Temple's bound by hand for the lowest Pᵉ level of charges −3, −1, +12 with masses 2, 1, 18

Particles 1, 2 and 3 have charges −3, −1, +12 and masses 2, 1, 18, and move in continuous space. With ħ = 1,
H = p₁²/4 + p₂²/2 + p₃²/36 − 36/r₁ − 12/r₂ + 3/r₁₂,
where r₁ and r₂ are measured from particle 3 and p₃ = −p₁ − p₂.
The Pᵉ sector has L = 1 and even parity. It has no s orbitals, so its continuum starts at E∞ = −291.6, the 2p energy of the pair (1, 3), whose reduced mass is 1.8. Enclose its lowest level E₁ with a single exponential, relative to the binding energy B = E∞ − E₁.

Bounds are rounded outwards (lower ones down, upper ones up). Gaps and the final percentages come from the printed numbers.

Removing the recoil. Particle 3's kinetic energy and a share of particle 1's attraction form a hydrogenic problem, with no s wave in this sector, so p₃²/36 − 3.6/r₁ ≥ −18 × 3.6²/8. That leaves an atom with a fixed centre:
H ≥ H′ = p₁²/4 + p₂²/2 − 32.4/r₁ − 12/r₂ + 3/r₁₂ − 29.16

The next level. Removing the positive term 3/r₁₂ lowers the first levels to −309.6 (2p2p), −299.6 (2p3p) and −296.1 (2p4p). On 2p2p and 2p3p, r₁₂ has the matrix D ≈ [0.42506, −0.14544; −0.14544, 1.0454], and by Cauchy–Schwarz 1/r₁₂ is at least the operator that is D⁻¹ on them and 0 elsewhere (Bazley's projection). Adding 3D⁻¹ to their energies gives [−302.189, 1.031; 1.031, −296.587], with eigenvalues −302.373 and −296.403. 2p4p and the higher states stay put, so, rounding down, E₂ ≥ −296.41. With no level in between, (H − E₁)(H + 296.41) ≥ 0, which is Temple's E₁ ≥ ⟨H⟩ − σ²/(−296.41 − ⟨H⟩) for a state with ⟨H⟩ < −296.41 and variance σ².

An uncorrelated function. Take φ = A exp(−32.4r₁ − 3.6r₂), with wⱼ = xⱼ + iyⱼ, A = w₁z₂ − z₁w₂ and θᵢ the angle at particle i:
Hφ/φ = −298.44 − 4.4/r₂ + 3/r₁₂ − 6.48 cos θ₃.
Here ⟨1/r₂⟩ = 1.8, ⟨1/r₁₂⟩ = 1.778922 and ⟨cos θ₃⟩ = 0, so ⟨H⟩ ≈ −298.4400 − 7.9200 + 5.3368 = −301.0232, which rounds up to −301.023. Also ⟨1/r₁₂²⟩ ≈ 4.180, ⟨1/r₂²⟩ = 4.32, ⟨1/(r₂r₁₂)⟩ = 4.201956, ⟨cos² θ₃⟩ = 0.2 and ⟨cos θ₃/r₁₂⟩ = 0.061722. The covariances of 1/r₂, 1/r₁₂ and cos θ₃ are
[1.080, 0.9999, 0; 0.9999, 1.015, 0.06172; 0, 0.06172, 0.2000].
Weighted by the coefficients in Hφ/φ, the diagonal gives 20.91 + 9.14 + 8.40 and the cross terms −28.80, so σ² ≈ 9.65. Subtracting 9.65/4.613 gives −303.12 ≤ E₁ ≤ −301.023.

A correlated function. Take φ = A exp(−32.4r₁ − 4r₂ − 0.3r₁₂):
Hφ/φ ≈ −300.111944 − 32/(9r₂) + 3.9/r₁₂ − 4.86 cos θ₁ − 1.2 cos θ₂ − 7.2 cos θ₃.
Here ⟨1/r₂⟩ ≈ 2.1475422, ⟨1/r₁₂⟩ ≈ 2.1172296, ⟨cos θ₁⟩ ≈ 0.12143392, ⟨cos θ₂⟩ ≈ 0.98361479 and ⟨cos θ₃⟩ ≈ 0.0091075444, so ⟨H⟩ ≈ −300.111944 − 7.635706 + 8.257195 − 0.590169 − 1.180338 − 0.065574 = −301.326536, which rounds up to −301.3265. The covariances of 1/r₂, 1/r₁₂, cos θ₁, cos θ₂ and cos θ₃ are
[1.5318, 1.3895, 0.085772, −0.027575, −2.5532e-4; 1.3895, 1.4248, −0.0032154, −0.026045, 0.085772; 0.085772, −0.0032154, 0.19789, −0.0016077, −0.19345; −0.027575, −0.026045, −0.0016077, 0.0012913, −0.0017022; −2.5532e-4, 0.085772, −0.19345, −0.0017022, 0.20017].
Weighted by the coefficients in Hφ/φ, the diagonal gives 19.365 + 21.671 + 4.674 + 0.002 + 10.377 and the cross terms −53.857, so σ² ≈ 2.23. Subtracting 2.23/4.9165 gives −301.781 ≤ E₁ ≤ −301.3265.

For scale, a separate calculation with 111 Hylleraas terms gives −301.334152 ≤ E₁ ≤ −301.334129, whose upper end gives B ≈ 9.73. These are several choices of exp(−αr₁ − βr₂ + γr₁₂), some tuned on a coarse grid:
choice | α, β, γ | E₁ ≤ | σ² | E₁ ≥ | gap/B
hydrogenic | 32.4, 5.6842…, 0 | −300.360 | 33.44 | −308.83 | 0.87
tuned for ⟨H⟩ at γ = 0 | 32.4, 4.4, 0 | −301.295 | 9.89 | −303.32 | 0.21
tuned for Temple at γ = 0 | 32.4, 3.6, 0 | −301.023 | 9.65 | −303.12 | 0.22
tuned for ⟨H⟩ | 32.4, 4, −0.35 | −301.3274 | 2.30 | −301.796 | 0.048
tuned for Temple | 32.4, 4, −0.3 | −301.3265 | 2.23 | −301.781 | 0.047
exact cusps | 32.4, 5.6842…, 1 | −300.731 | 135 | −332.0 | 3.2

One more term, ψ = (1 + t f) A exp(−32.4r₁ − 4r₂ − 0.3r₁₂), with t chosen for the lower bound:
f | t | E₁ ≤ | σ² | E₁ ≥ | gap/B
r₁₂² | −0.044 | −301.327 | 2.031 | −301.741 | 0.043
r₁r₂ cos θ₃ | 0.11 | −301.3275 | 1.921 | −301.719 | 0.040
r₁ | 0.026 | −301.327 | 2.154 | −301.766 | 0.045
r₂² | 0.54 | −301.147 | 2.564 | −301.689 | 0.056
The table leaves out f = r₁₂, (r₁ − r₂)², r₁r₂, r₂ and (r₁₂ − r₂), each of which removes under 3% of the lower bound's error. For f = r₂², in Lehmann's form, E₁ ≥ −296.41 + ‖(H + 296.41)ψ‖²/⟨ψ|H + 296.41|ψ⟩ ≈ −296.41 − (26.403 + 19.205t + 4.9603t²)/(4.9165 + 3.9563t + 0.64315t²), which at t = 0.54 is at least −301.689.

Measured from −301.334129, that function's upper bound is 1.9% of B higher and its lower bound 3.6% lower, against 85% without repulsion. Bazley's small matrix itself gives E₁ ≥ −302.38, which is 11% lower.